Building a superpotential for a potential that changes its power in four dimensions, one function at a time

In the continuum in four dimensions, H = −∇² + V(r) (ħ = 1, mass ½), with V(r) = 30r√(1 + r). Bound the lowest level E with ℓ = 0 and with ℓ = 2 by factorizing H. Errors are relative to the kinetic energy.

Bounds are rounded outwards (lower ones down, upper ones up). Errors come from the printed numbers, unless stated otherwise.

For ℓ = 0 and any φ(r), let A = d/dr − 3/(2r) + φ. On reduced radial functions H = A†A + L, where L = V + φ′ + 3φ/r − φ², so E ≥ inf L (Barta), as A†A ≥ 0. If the solution of Au = 0 has a finite norm and energy, it gives the upper bound ⟨L⟩. Maximizing inf L is a convex problem. Of 32 candidate terms, each step adds the one that does best and can be rounded and proved in interval arithmetic, with near ties going to the shorter formula. A few of the others, picked by rank, are compared with it, using unrounded and uncertified optima. The tables give each step's bounds, L at a few radii, and the time to round and prove the lower bound. Errors are measured from the middle of the node count's interval.

1. Alone, r e^(−0.5r) leaves an error of 5.0%. Using r/(1 + r²) instead would make it 3.0 times as large, and using r/√(1 + r²) instead would make it 3.1 times as large. With φ = 8r e^(−0.5r), L = 30r√(1 + r) + 32e^(−0.5r) − 4r e^(−0.5r) − 64r²e^(−r) ≥ 32, tightest at r ≈ 0 and 0.54.
2. Adding r e^(−r²) removes 93% of the error. That gain would be 97% as large with r/(1 + r²), under 1% with e^(−r) and under 1% with a constant. With φ = 10.5r e^(−0.5r) − 2.324r e^(−r²), L = 30r√(1 + r) + 42e^(−0.5r) − 5.25r e^(−0.5r) − 110.25r²e^(−r) − 9.296e^(−r²) + 4.648r²e^(−r²) + 48.804r²e^(−r(0.5 + r)) − 5.400976r²e^(−2r²) ≥ 32.563, tightest at r ≈ 0.47 and 0.90.
3. Adding r/√(0.25 + r²) removes 27% of the error. That gain would be 82% as large with r/(0.25 + r²), under 1% with e^(−r) and under 1% with a constant. With φ = 10.57r e^(−0.5r) − 2.16r e^(−r²) − 0.133r/√(0.25 + r²), φ′ = 5.285(2 − r)e^(−0.5r) + 2.16(2r² − 1)e^(−r²) − 0.266/(1 + 4r²)^(3/2) and L ≥ 32.574, tightest at r ≈ 0, 0.45 and 0.84.
4. Adding r e^(−4r²) removes 47% of the error. That gain would be 37% as large with e^(−10r). With φ = 12.4r e^(−0.5r) − 1.6r e^(−r²) − 1.6147r/√(0.25 + r²) + 0.621r e^(−4r²), φ′ = 6.2(2 − r)e^(−0.5r) + 1.6(2r² − 1)e^(−r²) − 3.2294/(1 + 4r²)^(3/2) + 0.621(1 − 8r²)e^(−4r²) and L ≥ 32.588, tightest at r ≈ 0.24, 0.46 and 0.87.

A validated node count gives 32.6038 < E < 32.6039, with a kinetic energy near 12.1.
step | lower | error | upper | error | L(0.1) | L(0.33) | L(0.52) | L(0.75) | L(1) | time
1 | 32 | 5.0% | u ∉ L² | – | 32.63 | 32.42 | 32.01 | 32.69 | 35.86 | 20 ms
2 | 32.563 | 0.34% | u ∉ L² | – | 32.850 | 32.614 | 32.568 | 32.588 | 32.606 | 50 ms
3 | 32.574 | 0.25% | u ∉ L² | – | 32.731 | 32.600 | 32.579 | 32.582 | 32.673 | 90 ms
4 | 32.588 | 0.13% | u ∉ L² | – | 32.643 | 32.590 | 32.590 | 32.599 | 32.661 | 0.1 s

Refitting without one term multiplies the final unrounded error by 12 (r e^(−0.5r)), 3.0 (r e^(−r²)), 2.0 (r/√(0.25 + r²)) and 1.9 (r e^(−4r²)). At step 4 the dual optimum (uncertified), the lowest-energy distribution that these terms can't rule out, puts probabilities 0.149, 0.596 and 0.255 at r ≈ 0.231, 0.483 and 0.850. Its ⟨r⟩ ≈ 0.539 and ⟨V⟩ ≈ 20.5 compare with the true 0.538 and 20.5.

For ℓ = 2, L = V + φ′ + 7φ/r − φ².

1. Alone, r/√(1 + r²) leaves an error of 6.6%. Using r e^(−0.5r) instead would make it about the same, and using r/(4 + r²) instead would make it 1.3 times as large. With φ = 7r/√(1 + r²), L = 30r√(1 + r) + 56/√(1 + r²) − 49r²/(1 + r²) − 7r²/(1 + r²)^(3/2) ≥ 54.5, tightest at r ≈ 0.87. Here u = r^(7/2) exp(−7√(1 + r²)).
2. Adding r e^(−r²) removes 21% of the error. That gain would be 81% as large with r/√(4 + r²). With φ = 8r/√(1 + r²) − 1.14r e^(−r²), L = 30r√(1 + r) + 64/√(1 + r²) − 64r²/(1 + r²) − 8r²/(1 + r²)^(3/2) − 9.12e^(−r²) + 2.28r²e^(−r²) + 18.24r²e^(−r²)/√(1 + r²) − 1.2996r²e^(−2r²) ≥ 54.8, tightest at r ≈ 0 and 0.96. Here u = r^(7/2) exp(−8√(1 + r²) − 0.57e^(−r²)).
3. Adding r e^(−2r) removes 94% of the error. That gain would be 99.5% as large with √r. With φ = 8.84r/√(1 + r²) − 3.34r e^(−r²) + 1.53r e^(−2r), φ′ = 8.84/(1 + r²)^(3/2) + 3.34(2r² − 1)e^(−r²) + 1.53(1 − 2r)e^(−2r) and L ≥ 55.83, tightest at r ≈ 0.61 and 1.0.

A validated node count gives 55.89647 < E < 55.89648, with a kinetic energy near 21.3.
step | lower | error | upper | error | L(0.3) | L(0.61) | L(0.83) | L(1) | L(1.1) | time
1 | 54.5 | 6.6% | 56.08 | 0.86% | 59.3 | 56.1 | 54.6 | 55.0 | 56.1 | 10 ms
2 | 54.8 | 5.1% | 55.939 | 0.20% | 58.8 | 56.7 | 55.2 | 54.9 | 55.3 | 30 ms
3 | 55.83 | 0.31% | 55.8999 | 0.016% | 56.122 | 55.832 | 55.858 | 55.833 | 55.844 | 60 ms

At step 3 the dual optimum (uncertified), the lowest-energy distribution that these terms can't rule out, puts probabilities 0.46 and 0.54 at r ≈ 0.607 and 1.04. Its ⟨r⟩ ≈ 0.841 and ⟨V⟩ ≈ 34.7 compare with the true 0.838 and 34.6.